Bounds from concavity in the extended Hubbard model on the chain of linked pentagons at n = 3/10

Spin-½ electrons move on an infinite one-dimensional lattice with sites A, B, C, D and E in each cell. Each cell's bonds, with the far end's cell offset in brackets, are of four types:
  α (in pentagons): A–B, C–D
  β (in pentagons): A–E, D–E
  γ (in pentagons): B–C
  δ (links): D–A(1)
Coordination numbers are 3 for A and D, and 2 for B, C and E.

  H = Σ_bonds [−t T_ij + V n_i n_j] + Σ_sites U d_i,

with T_ij = Σ_σ (c†_iσ c_jσ + h.c.), n_i = n_i↑ + n_i↓ and d_i = n_i↑ n_i↓. Here t = 1, V = 2 and U = 4. There are n = 3/10 electrons per site, or 3/2 per cell, and e is the ground-state energy per site. What do energy bounds at other values of U prove about w = ⟨∂H/∂U⟩ per site, in any ground state at U = 4?

Bounds on e and w are rounded outwards (lower ones down, upper ones up). Gaps come from the printed numbers.

Here w = 0.4⟨d_i on A and D⟩ + 0.4⟨d_i on B and C⟩ + 0.2⟨d_i on E⟩, averaged over equivalent terms. The ground state at U = 4 is a trial state at any other U, so e(U) ≤ e(4) + (U − 4)w. A lower bound at a larger U therefore limits w from below, and one at a smaller U from above.

Lower bounds come from Anderson's argument. In a symmetry-averaged state equivalent terms have equal means, so one cell of H − μ Σ n_i has the same mean as any cluster operator h with the same total coefficient for each type of term. That mean is at least the lowest level of h over all particle numbers, or the sum of these if several clusters share h. The equivalent sites are A ~ D and B ~ C. The coefficients are optimized on the sites C0 D0 E0 A1 (I) and A0 B0 C0 D0 (II), and then on D0 A1 B1 C1 D1 E1 A2, in 0.6 s a point. Sites are named by position, so B1 is site B of cell 1. Upper bounds are from matrix-product states of bond dimension up to 56. The gap between the two is given relative to the energy that the upper bound gains over uncorrelated sites, filled at random so as to minimize just the on-site terms.

At U = 4, with sites numbered from 1 as listed, the coefficients on four sites, at μ = −0.89, round to
  h on I = −1.01 T_12 − 2 T_23 − T_24 + 4.27 d_2 + 2.48 d_4 + 3.37 d_1 + 4 d_3 + 2.69 n_1 n_2 + 4 n_2 n_3 + 2 n_2 n_4 + 1.79 n_2 − 0.22 n_4 − 0.17 n_1 + 0.89 n_3.
  h on II = −0.99(T_12 + T_34)/2 − T_23 + 1.25(d_1 + d_4)/2 + 4.63(d_2 + d_3)/2 + 1.31(n_1 n_2 + n_3 n_4)/2 + 2 n_2 n_3 + 0.21(n_1 + n_4)/2 + 1.95(n_2 + n_3)/2.
With 0, 1, 2, … electrons the lowest levels are about 0.00, −1.477, −1.476, −0.57, 1.84, 5.16, 9.83, 29.53, 53.46 on I; 0.00, −0.459, −0.457, 0.02, 0.72, 2.70, 6.31, 13.81, 23.44 on II. The proved minima give e ≥ [−1.4767 − 0.4593 − 0.89 × 1.5]/5 ≥ −0.655.

At U = 8, the coefficients on four sites, at μ = −0.72, round to
  h on I = −1.01 T_12 − 2 T_23 − T_24 + 8.88 d_2 + 4.45 d_4 + 6.15 d_1 + 8 d_3 + 2.75 n_1 n_2 + 4 n_2 n_3 + 2 n_2 n_4 + 1.64 n_2 − 0.33 n_4 − 0.32 n_1 + 0.72 n_3.
  h on II = −0.99(T_12 + T_34)/2 − T_23 + 2.67(d_1 + d_4)/2 + 9.85(d_2 + d_3)/2 + 1.25(n_1 n_2 + n_3 n_4)/2 + 2 n_2 n_3 + 0.13(n_1 + n_4)/2 + 1.76(n_2 + n_3)/2.
The levels are about 0.00, −1.623, −1.626, −0.89, 3.26, 9.12, 17.33, 37.43, 65.90 on I; 0.00, −0.531, −0.531, 0.14, 1.47, 3.82, 8.10, 17.22, 29.30 on II. The proved minima give e ≥ [−1.6257 − 0.5313 − 0.72 × 1.5]/5 ≥ −0.648.

The table's other lower bounds, including all those on 7 sites, come from separate certificates that are not shown. Unless stated otherwise, what follows uses the better lower bound in each row.
U | lower bound, 4 sites | lower bound, 7 sites | upper bound | uncorrelated sites | gap
0 | −0.683 | −0.627 | – | – | –
1 | −0.670 | −0.611 | – | – | –
2 | −0.663 | −0.601 | −0.553 | 0.216 | 6.2%
3 | −0.658 | −0.594 | – | – | –
4 | −0.655 | −0.589 | −0.540 | 0.216 | 6.5%
6 | −0.650 | −0.582 | – | – | –
8 | −0.648 | −0.577 | −0.529 | 0.216 | 6.4%
12 | −0.644 | −0.572 | – | – | –
16 | −0.643 | −0.569 | – | – | –

The chords from U = 4 are:
  to 0: w ≤ (−0.540 + 0.627)/4 ≤ 0.022
  to 1: w ≤ (−0.540 + 0.611)/3 ≤ 0.024
  to 2: w ≤ (−0.540 + 0.601)/2 ≤ 0.031
  to 3: w ≤ (−0.540 + 0.594) ≤ 0.054
  to 6: w ≥ (−0.582 + 0.540)/2 ≥ −0.021
  to 8: w ≥ (−0.577 + 0.540)/4 ≥ −0.010
  to 12: w ≥ (−0.572 + 0.540)/8 ≥ −0.004
  to 16: w ≥ (−0.569 + 0.540)/12 ≥ −0.003
So −0.003 ≤ w ≤ 0.022, from U = 16 and 0. The trial state has 0.005 (uncertified). With four sites the range is −0.009 to 0.036. The short chord to 6 is not the best, and over so small a step the gap 0.049 amounts to 0.025 in w. The lower limit adds nothing to the obvious w ≥ 0.

At U = 2 the best chords go to 16 and 0: w ≥ (−0.569 + 0.553)/14 ≥ −0.002 and w ≤ (−0.553 + 0.627)/2 ≤ 0.037, against 0.009 in the trial state.
At U = 8 the best chords go to 16 and 1: w ≥ (−0.569 + 0.529)/8 ≥ −0.005 and w ≤ (−0.529 + 0.611)/7 ≤ 0.012, against 0.002 in the trial state.
These two ranges overlap, so they do not prove that w changes at all. Concavity also fills in the table: e(5) is at least the average of −0.589 and −0.582, so at least −0.586, and at most −0.540 + 1 × (0.022) ≤ −0.518.